Bosons with pair hopping on the diamond lattice at filling 1/2

Each site of the infinite diamond lattice holds any number of bosons, n = b†b. A site has 4 neighbours.
H = −Σ_⟨ij⟩ K_ij + Σ u_i, with K_ij = b_i†b_j + ½b_i†²b_j² + h.c. and u = 5n(n − 1).
Bound e, the lowest energy per site at mean density ⟨n⟩ = 1/2.

Bounds and percentage ranges are rounded outwards (lower ends down, upper ends up). Gaps and other percentages come from the printed numbers.

Anderson's bound writes H as a sum of overlapping cluster Hamiltonians h, each at least its lowest level. A chemical potential handles the density: replacing u by v = u + 2n shifts e by 1. Each h conserves N = Σ n, so small N can be diagonalized (levels at or near the minimum are rounded down, to certified floors). For the tail of large N, h is bounded by a sum of one-site floors, since K_ij ≤ κ_i + κ_j with κ = ½n + ½n².
A bond has h = −K₁₂ + ¼(v₁ + v₂). On |1, 1⟩, |2, 0⟩ (symmetrized) it is [1, −2; −2, 5/2]. For N = 0…2 the lowest levels are 0, −0.5001, −0.386. For whole n the floor is 0.75n² − 1.25n ≥ n − 1.5 on each end, so h ≥ N − 3, which is at least 0 from N = 3 on. So e ≥ −1 + 2 × (−0.5001) ≥ −2.001.

For the star of bonds around a site, let h be 0.53u + 1.16n at the centre, plus the mean of 0.47u + 1.13n − 2K over its 4 neighbours. For N = 0…7 the lowest levels are 0, −0.371, −0.5316, −0.532, −0.365, 0.006, 0.611, 1.425. For whole n the floor is 1.65n² − 2.49n ≥ 0.6n − 1.44 on the centre and 0.3375n² − 0.555n ≥ 0.6n − 0.96 on each of 4 tips, so h ≥ 0.6N − 5.28, which is at least −0.48 from N = 8 on. The stars add up to H with u replaced by u + 2.29n, so e ≥ −1.145 − 0.532 ≥ −1.677.

Trial states bound e from above. The best Gutzwiller product of one-site states that was found has probabilities P(0), P(1), … ≈ 0.547, 0.409, 0.041, 0.003, <0.001, … with |⟨b⟩| = 0.68. From its unrounded amplitudes, on-site energy 0.501 and hopping −2.01 give e ≤ −1.509. Products of clusters of 2 sites, holding 1/4 of the bonds, give −1.517. Those of 4 sites, holding 3/8 of the bonds, give −1.522.

In the table, a cluster's bonds first have equal weights within a class, each with its share of its ends. Then each u, n and bond gets its own weight. The chemical potential is optimized for every entry. Sectors up to the listed N are certified one by one, on symmetric states, which hold the lowest level by Perron–Frobenius. A double star is a bond and every bond that touches it. Gaps from the reweighted bounds to −1.522 are relative to T = 2.00, the size of the hopping energy in the cluster product.
clusters | sites | N ≤ | states in the largest sector | e ≥ (equal) | e ≥ (reweighted) | gap | seconds
bonds | 2 | 24 | 13 | −2.001 | −2.001 | 24% | 0.09
stars | 5 | 8 | 53 | −1.678 | −1.677 | 7.8% | 0.1
hexagons | 6 | 9 | 185 | −1.697 | −1.697 | 8.8% | 0.1
double stars | 8 | 14 | 4406 | −1.651 | −1.639 | 5.9% | 2

Once averaged over the lattice's symmetries, a state has the same ⟨n⟩, ⟨u⟩ and ⟨K⟩ throughout each class, and reweighting exploits that. The optimum of the equally weighted double stars has these uncertified averages:
part | averages | its best share of the class's u or K
α: 2 sites of degree 4 | ⟨n⟩ = 0.50, ⟨u⟩ = 0.367 | 0.67
β: 6 sites of degree 1 | ⟨n⟩ = 0.50, ⟨u⟩ = 0.328 | 0.33
1 bond α–α | ⟨K⟩ = 0.93 | 0.30
6 bonds α–β | ⟨K⟩ = 1.01 | 0.70
After reweighting, ⟨u⟩ = 0.368 on sites and ⟨K⟩ = 1.00 on bonds. Leaving the weights of n, of u or of the bonds unoptimized gives −1.641, −1.644 or −1.651. With all weights free, also making equivalent sites agree on every P(n) up to n = 4 adds nothing visible. At the reweighted optimum (−1.639) the 8-site cluster has N = 4, and P(n) ≈ 0.536, 0.429, 0.034, 0.001, <0.001, … on a site of degree 4, against 0.545, 0.413, 0.040, 0.002, <0.001, … in the cluster product. Thus −1.639 ≤ e ≤ −1.522, and the Gutzwiller bound is too high by 0.65% to 6.5% of T.

With the hopping scaled by s, using reweighted double stars:
s | e ≥ | Gutzwiller e ≤ | its largest |⟨b⟩|
1/4 | −0.329 | −0.277 | 0.55
1/2 | −0.716 | −0.619 | 0.61
3/4 | −1.156 | −1.033 | 0.65
5/4 | −2.156 | −2.033 | 0.69
As e is concave in s, the true hopping energy at s = 1 is at least (−2.156 + 1.522)/0.25 = −2.536 and at most (−1.522 + 0.716)/0.5 = −1.612.